A wire network of seven cells at flux 1/8 per square

1 2 · ·
3 3 4 ·
5 6 7 7

Equal digits mark the unit squares of one cell, and thin wires follow the cells' outlines. With f = 1/8 flux quanta per square, bound the lowest eigenvalue λ of (−i d/ds − a)², where a is the vector potential along a wire and junctions are Kirchhoff. In a superconductor, λ sets the Little–Parks shift of Tc.

Bounds are rounded outwards (lower ones down, upper ones up). Percentages come from the printed bounds.

From the picture's lower left corner, the junctions are at A(1, 3), B(0, 2), C(1, 2), D(2, 2), E(0, 1), F(1, 1), G(2, 1), H(3, 1), I(1, 0), J(2, 0). A ring of length P whose flux is δ from an integer costs at least (2πδ/P)². Share out each wire's kinetic energy among rings:

cells enclosed | wires | P | flux | level | share | share×level ≥
5 | EF EI FI | 4 | 1/8 | π²/256 | 2/5 | 0.0154
7 | GH GJ HJ | 6 | 1/4 | π²/144 | 2/5 | 0.0274
1, 2 | AB AD BC CD | 6 | 1/4 | π²/144 | 1/2 | 0.0342
4, 7 | DG DH GJ HJ | 8 | 3/8 | 9π²/1024 | 1/10 | 0.0086
1, 3, 5 | AB AC BE CD DG EI FG FI | 10 | 1/2 | π²/100 | 1/5 | 0.0197
1, 3, 6 | AB AC BE CD DG EF FI GJ IJ | 10 | 1/2 | π²/100 | 1/10 | 0.0098
2, 3, 4 | AC AD BC BE DH EF FG GH | 10 | 1/2 | π²/100 | 3/10 | 0.0296
3, 5, 6 | BC BE CD DG EI GJ IJ | 8 | 1/2 | π²/64 | 1/10 | 0.0154
4, 6, 7 | DG DH FG FI HJ IJ | 10 | 1/2 | π²/100 | 3/10 | 0.0296
5, 6, 7 | EF EI FG GH HJ IJ | 10 | 1/2 | π²/100 | 1/10 | 0.0098
1, 2, 3, 4 | AB AD BE DH EF FG GH | 10 | 5/8 | 9π²/1600 | 1/10 | 0.0055
1, 3, 5, 6 | AB AC BE CD DG EI GJ IJ | 10 | 5/8 | 9π²/1600 | 1/10 | 0.0055
2, 3, 5, 6 | AC AD BC BE DG EI GJ IJ | 10 | 5/8 | 9π²/1600 | 1/10 | 0.0055

No wire's shares may exceed 1 in all, and each wire collects share×level from every ring through it. The phase θ is for later.

wire | cells beside it | ℓ | θ = 2πf∫x dy | share used | cost per probability
AB | 1 | 2 | 0 | 1 | 0.0342 + 0.0197 + 0.0098 + 0.0055 + 0.0055 = 0.0747
AC | 1, 2 | 1 | −π/4 | 4/5 | 0.0197 + 0.0098 + 0.0296 + 0.0055 + 0.0055 = 0.0701
AD | 2 | 2 | −π/2 | 1 | 0.0342 + 0.0296 + 0.0055 + 0.0055 = 0.0748
BC | 1, 3 | 1 | 0 | 1 | 0.0342 + 0.0296 + 0.0154 + 0.0055 = 0.0847
BE | 3 | 1 | 0 | 1 | 0.0197 + 0.0098 + 0.0296 + 0.0154 + 0.0055 + 0.0055 + 0.0055 = 0.0910
CD | 2, 3 | 1 | 0 | 1 | 0.0342 + 0.0197 + 0.0098 + 0.0154 + 0.0055 = 0.0846
DG | 3, 4 | 1 | −π/2 | 1 | 0.0086 + 0.0197 + 0.0098 + 0.0154 + 0.0296 + 0.0055 + 0.0055 = 0.0941
DH | 4 | 2 | −3π/4 | 4/5 | 0.0086 + 0.0296 + 0.0296 + 0.0055 = 0.0733
EF | 3, 5 | 1 | 0 | 1 | 0.0154 + 0.0098 + 0.0296 + 0.0098 + 0.0055 = 0.0701
EI | 5 | 2 | 0 | 1 | 0.0154 + 0.0197 + 0.0154 + 0.0098 + 0.0055 + 0.0055 = 0.0713
FG | 3, 6 | 1 | 0 | 1 | 0.0197 + 0.0296 + 0.0296 + 0.0098 + 0.0055 = 0.0942
FI | 5, 6 | 1 | −π/4 | 1 | 0.0154 + 0.0197 + 0.0098 + 0.0296 = 0.0745
GH | 4, 7 | 1 | 0 | 9/10 | 0.0274 + 0.0296 + 0.0098 + 0.0055 = 0.0723
GJ | 6, 7 | 1 | −π/2 | 9/10 | 0.0274 + 0.0086 + 0.0098 + 0.0154 + 0.0055 + 0.0055 = 0.0722
HJ | 7 | 4 | −π | 9/10 | 0.0274 + 0.0086 + 0.0296 + 0.0098 = 0.0754
IJ | 6 | 1 | 0 | 4/5 | 0.0098 + 0.0154 + 0.0296 + 0.0098 + 0.0055 + 0.0055 = 0.0756

The cheapest wire bounds the whole, so λ ≥ 0.0701, set by AC and EF. From above, London's trial state has constant modulus. If its phase winds (0, 0, 0, 0, 0, 0, 0) times around the cells, its loop currents 2πj obey Kirchhoff's equations, with lengths as resistances and winding − flux as the source:

4j₁ − j₂ − j₃ = −1/8
−j₁ + 4j₂ − j₃ = −1/8
−j₁ − j₂ + 6j₃ − j₄ − j₅ − j₆ = −1/4
−j₃ + 4j₄ − j₇ = −1/8
−j₃ + 4j₅ − j₆ = −1/8
−j₃ − j₅ + 4j₆ − j₇ = −1/8
−j₄ − j₆ + 6j₇ = −1/4

Thus j ≈ (−0.07858, −0.07858, −0.11075, −0.07661, −0.08329, −0.09743, −0.07067), and Σj×(right side) ≈ 0.09717. Times 4π², over the total length 23, this gives λ ≤ 0.1668. The windings (0, 0, 1, 0, 0, 0, 0) give the next-lowest value, 0.1808.

Solving on each wire gives an exact count. The levels below k² number Σ⌊kℓ/π⌋ plus the negative pivots of the Hermitian matrix with diagonal Σ cot kℓ and off-diagonals −Σexp(iθ)/sin kℓ.

Here every kℓ is below π, so only the pivots count.

k | pivots, A to J | count
0.3813 | 4.59, 5.58, 3.91, 3.55, 3.42, 5.37, 6.54, 0.874, 2.46, 0.0016 | 0
0.3814 | 4.59, 5.58, 3.91, 3.54, 3.42, 5.37, 6.54, 0.871, 2.45, −0.0031 | 1

The count gives 0.145389 ≤ λ ≤ 0.145466. The rings reach 48% of that upper bound, and London's exceeds it by 15%.

The three methods at this and other fields:

flux f | rings' bound, best shares | λ | London's bound | windings
1/20 | 0.0153 | 0.0265 to 0.0266 | 0.0267 | (0, 0, 0, 0, 0, 0, 0)
1/10 | 0.0594 | 0.102 to 0.103 | 0.107 | (0, 0, 0, 0, 0, 0, 0)
1/8 | 0.0745 | 0.145389 to 0.145466 | 0.167 | (0, 0, 0, 0, 0, 0, 0)
1/5 | 0.0825 | 0.192 to 0.193 | 0.213 | (0, 0, 1, 0, 0, 0, 0)
3/10 | 0.108 | 0.224 to 0.225 | 0.262 | (0, 0, 1, 0, 0, 0, 1)
2/5 | 0.0569 | 0.230 to 0.231 | 0.439 | (0, 0, 1, 0, 1, 0, 1)
1/2 | 0.141 | 0.227 to 0.228 | 0.458 | (0, 1, 1, 0, 0, 1, 1)